First hole band in a continuum model of WSe₂/WS₂ at 1°

Take a moiré period of 7.6 nm and a mass of 0.43 mₑ, rounded so that a wave p = (h, j), in reciprocal vectors 60° apart, costs 81|p|² = 81(h² + hj + j²) meV. Summing over g = (1, 0), (−1, 1), (0, −1), and with illustrative couplings, one valley's holes see −16 Σ cos(g·r + 140°). K is (1/3, 1/3). With bands E₁(k) ≤ E₂(k) ≤ …, bound the first one's width W and the gap Δ = min E₂ − max E₁.

Bounds not marked as approximate are rounded outwards (lower ones down, upper ones up), scaled squared distances up and margins down. Percentages and bounds on W and Δ come from the printed numbers.

The potential is at least −45.2, so H ≥ 81|p|² − 45.2. Using that on the waves beyond a cutoff, in the Schur complement, gives a lower matrix to set against Ritz's. At Γ and ±K, combine each wave with its turns by 120°, which takes (1, 0) to (−1, 1), and by 240°, weighted by 1, ωᵐ and ω²ᵐ, with ω = exp(2πi/3). H conserves this rotation index m, and the waves with |p|² ≤ 1/3 give these small matrices:

k | m | diagonal entry | lowest level ≤ | with more waves
Γ | 0 | 0 | 0 | [−5.2, −5.1]
Γ | 1 | – | – | [71.7, 71.8]
Γ | 2 | – | – | [71.7, 71.8]
K | 0 | 27 − 16 cos 140° ≈ 39.26 | 39.3 | [36.2, 36.3]
K | 1 | 27 − 16 cos 260° ≈ 29.78 | 29.8 | [28.7, 28.8]
K | 2 | 27 − 16 cos 20° ≈ 11.96 | 12.0 | [8.7, 8.8]

Time reversal gives −K the levels of K, with m = 1 and 2 exchanged. In the whole zone |k| ≤ 1/√3, and one lower matrix serves for all levels below 69 if the omitted waves lie higher:

waves | omitted waves at least | upper − lower for E₁ and E₂ at the corners
13 | 81(√4 − 1/√3)² − 45.2 ≈ 119 | up to about 1.6
19 | 81(√7 − 1/√3)² − 45.2 ≈ 301 | up to about 0.010

The symmetry k → −k, the rotations and a mirror with complex conjugation leave 1/12 of the zone, a triangle with corners Γ = (0, 0), M = (1/2, 0) and K = (1/3, 1/3). Cut it into cells, and let μ ≤ E₁ be the lower matrix's least eigenvalue. For any point c, μ − 81|k − c|² is concave in k, so its least value at the corners bounds the whole cell. With rounded entries, four triangles give E₁ ≥ −5.3:

corners | μ there | c | 81 × squared distance to c | least difference
Γ, (1/4, 0), (1/12, 1/12) | −5.2, −1.0, −3.7 | (0.02, 0) | 0.1, 4.3, 1.4 | −5.3
(1/12, 1/12), (1/4, 0), (1/6, 1/6) | −3.7, −1.0, 0.4 | (1/12, 1/12) | 0, 1.7, 1.7 | −3.7
(1/6, 1/6), M, K | 0.4, 6.5, 8.7 | (0.18, 0.16) | 0.1, 6.3, 6.5 | 0.2
(1/4, 0), M, (1/6, 1/6) | −1.0, 6.5, 0.4 | (0.24, 0.01) | 0.1, 5.3, 1.5 | −1.1

From above, freeze each cell's lowest state at its centre. Its energy is convex in k, so the corners prove E₁ ≤ 12.3:

corners | frozen state's energy there
Γ, M, (1/6, 1/6) | −3.8, 12.3, 0.6
(1/6, 1/6), (1/3, 1/12), (1/4, 1/4) | 0.9, 4.2, 6.5
(1/4, 1/4), (1/3, 1/12), K | 6.3, 5.2, 11.8
(1/3, 1/12), M, K | 5.6, 7.6, 11.8

E₂ is bounded from below like E₁, after adding to the lower matrix a large multiple of the projector on the centre's lowest state, which has rank one. Conversely, E₁ ≤ −5.131 at Γ, E₁ ≥ 8.745 at K and E₂ ≤ 25.510 at M, so Δ ≤ 16.765 and W ≥ 13.876. The slack is the distance to that, as a share of it. Now bisect the worst cell repeatedly, each half keeping its parent's bound if that is better. Here the corner values and distances aren't rounded.

triangles, at most | min E₁ ≥ | max E₁ ≤ | min E₂ ≥ | W ≤ | slack | time
4 | −5.2 | 12.3 | 22.6 | 17.5 | 26% | 59 ms
16 | −5.14 | 8.97 | 25.46 | 14.11 | 1.7% | 0.2 s
64 | −5.133 | 8.753 | 25.504 | 13.886 | 0.072% | 0.8 s

So 13.876 ≤ W ≤ 13.886 and 16.751 ≤ Δ ≤ 16.765 meV. The band is isolated, with Δ/W ≥ 1.2, and has m = 0, 2 and 1 at Γ, K and −K.

As the amplitude varies from its 16 meV, these are the lowest state's m and the least margin by which it lies below the next:

amplitude | Γ | K | −K
2 | 0, by 79 | 2, by 2.2 | 1, by 2.2
6 | 0, by 76 | 2, by 7.0 | 1, by 7.0
20 | 0, by 73 | 2, by 25 | 1, by 25
60 | 0, by 98 | 2, by 81 | 1, by 81